Counting the levels of the field of a Gaussian charge

In the continuum in three dimensions, H = −½∇² + V(r) in atomic units, with V(r) = −erf(3r)/r. For E = −0.0053, −0.009 and −0.021, limit the number N(ℓ) of levels below E with angular momentum ℓ, and the total Σ(2ℓ + 1)N(ℓ).

Limits and their constants are rounded outwards to the digits shown (lower ones down, upper ones up), before being turned into whole counts. The tables' limits and the percentages come from the printed numbers.

In t = ln r, N(ℓ) counts the levels of −d²/dt² − q below −λ², where λ = ℓ + ½ and q = r²(E − V)/0.5. At E = −0.0053, q = 2r erf(3r) − 0.0106r², which peaks at r ≈ 94 and vanishes at 189. As q ≤ 94.34 ≤ 10.5², only ℓ ≤ 9 can count (Hardy). Each nodal interval needs its own share of ∫q₊^p dt, where q₊ = max(q, 0) (Bargmann for p = 1, otherwise Glaser–Martin–Grosse–Thirring):
∫q₊ dt ≈ 188.303, times 1/2, gives N ≤ 94.16/λ
∫q₊² dt ≈ 11866, times 3/16, gives N ≤ 2225/λ³
∫q₊⁴ dt ≈ 7.2420×10⁷, times 945/8192, gives N ≤ 8355000/λ⁷
Solvable wells in t, with y ∝ r^b, give both limits. Morse's c + A(2y − y²) has ⌈(√A − √(λ² − c))/|b| − ½⌉ levels. A negative count means none. Interval arithmetic proves:
(a) Aimed at ℓ = 0, y = r/94 allows q ≥ −0.17 + 94(2y − y²), so N ≥ ⌈9.195 − √(λ² + 0.17)⌉.
(b) Aimed at ℓ = 6, y = r/94 allows q ≤ 3.39 + 91(2y − y²), so N ≤ ⌈9.040 − √(λ² − 3.39)⌉ for λ² > 3.39.
(c) Aimed at ℓ = 0, y = r/100 allows q ≤ 100(2y − y²), so N ≤ ⌈9.500 − λ⌉.
The table has the three integral limits that depend on λ, which are to be rounded down, and the lettered ones, which are to be rounded up. Then come the range that all the limits prove, and the true N from a validated node count.
ℓ | p=1 | p=2 | p=4 | (a) | (b) | (c) | proved | N
0 | 188.4 | 17800 | 1070000000 | 8.54 | none | 9.00 | 9 | 9
1 | 62.8 | 660 | 489000 | 7.63 | none | 8.00 | 8 | 8
2 | 37.7 | 143 | 13700 | 6.66 | 7.35 | 7.00 | 7 | 7
3 | 26.91 | 51.9 | 1300 | 5.67 | 6.07 | 6.00 | 6 | 6
4 | 20.93 | 24.5 | 224 | 4.67 | 4.94 | 5.00 | 5 | 5
5 | 17.2 | 13.4 | 54.9 | 3.67 | 3.86 | 4.00 | 4 | 4
6 | 14.5 | 8.11 | 17.1 | 2.68 | 2.81 | 3.00 | 3 | 3
7 | 12.6 | 5.28 | 6.26 | 1.68 | 1.77 | 2.00 | 2 | 2
8 | 11.1 | 3.63 | 2.61 | 0.68 | 0.75 | 1.00 | 1 | 1
9 | 9.92 | 2.60 | 1.20 | −0.32 | −0.27 | 0.00 | 0 | 0
The total is exactly 9 + 24 + 35 + 42 + 45 + 44 + 39 + 30 + 17 = 285. For ℓ ≤ 9, Bargmann alone allows 1828, and all the integrals 1296. Numerically, as λ rises from ½, N drops at λ ≈ 1.21, 2.21, 3.21, 4.21, 5.21, 6.21, 7.21, 8.21 and 9.21. These have Σλ ≈ 46.89 and Σλ³ ≈ 2211, which are 50% and 99% of their Lieb–Thirring limits, 94.16 and 2225.

At E = −0.009, q = 2r erf(3r) − 0.018r², which peaks at r ≈ 56 and vanishes at 111. As q ≤ 55.56 ≤ 7.5², only ℓ ≤ 6 can count. The integrals are about 110.73, 4115.0 and 8709500, so N ≤ 55.37/λ, 771.6/λ³ and 1005000/λ⁷.
(a) Aimed at ℓ = 4, y = r/56 allows q ≥ −1.82 + 57(2y − y²), so N ≥ ⌈7.049 − √(λ² + 1.82)⌉.
(b) Aimed at ℓ = 0, y = r/51 allows q ≥ −0.17 + 51(2y − y²), so N ≥ ⌈6.641 − √(λ² + 0.17)⌉.
(c) Aimed at ℓ = 4, y = r/56 allows q ≤ 0.7 + 55(2y − y²), so N ≤ ⌈6.917 − √(λ² − 0.7)⌉ for λ² > 0.7.
(d) Aimed at ℓ = 0, y = r/60 allows q ≤ 61(2y − y²), so N ≤ ⌈7.311 − λ⌉.
ℓ | p=1 | p=2 | p=4 | (a) | (b) | (c) | (d) | proved | N
0 | 110.8 | 6180 | 129000000 | 5.61 | 5.99 | none | 6.82 | 6–7 | 7
1 | 36.92 | 229 | 58900 | 5.03 | 5.08 | 5.68 | 5.82 | 6 | 6
2 | 22.2 | 49.4 | 1650 | 4.20 | 4.10 | 4.57 | 4.82 | 5 | 5
3 | 15.9 | 17.997 | 157 | 3.29 | 3.11 | 3.52 | 3.82 | 4 | 4
4 | 12.4 | 8.47 | 26.9 | 2.35 | 2.12 | 2.50 | 2.82 | 3 | 3
5 | 10.1 | 4.64 | 6.61 | 1.38 | 1.12 | 1.49 | 1.82 | 2 | 2
6 | 8.52 | 2.81 | 2.06 | 0.41 | 0.12 | 0.48 | 0.82 | 1 | 1
The total, 140, is bracketed by 6 + 18 + 25 + 28 + 27 + 22 + 13 = 139 and 7 + 18 + 25 + 28 + 27 + 22 + 13 = 140.

At E = −0.021, q = 2r erf(3r) − 0.042r², which peaks at r ≈ 24 and vanishes at 47.6. As q ≤ 23.81 ≤ 5.5², only ℓ ≤ 4 can count. The integrals are about 47.243, 755.68 and 293820, so N ≤ 23.63/λ, 141.7/λ³ and 33900/λ⁷.
(a) Aimed at ℓ = 3, y = r/24 allows q ≥ −1.24 + 25(2y − y²), so N ≥ ⌈4.500 − √(λ² + 1.24)⌉.
(b) Aimed at ℓ = 0, y = r/22 allows q ≥ −0.17 + 22(2y − y²), so N ≥ ⌈4.190 − √(λ² + 0.17)⌉.
(c) Aimed at ℓ = 0, y = r/24 allows q ≤ 24(2y − y²), so N ≤ ⌈4.399 − λ⌉.
ℓ | p=1 | p=2 | p=4 | (a) | (b) | (c) | proved | N
0 | 47.3 | 1140 | 4340000 | 3.27 | 3.54 | 3.90 | 4 | 4
1 | 15.8 | 41.99 | 1990 | 2.63 | 2.63 | 2.90 | 3 | 3
2 | 9.46 | 9.07 | 55.6 | 1.76 | 1.65 | 1.90 | 2 | 2
3 | 6.76 | 3.31 | 5.27 | 0.82 | 0.66 | 0.90 | 1 | 1
4 | 5.26 | 1.56 | 0.91 | −0.14 | −0.33 | −0.10 | 0 | 0
The total is exactly 4 + 9 + 10 + 7 = 30.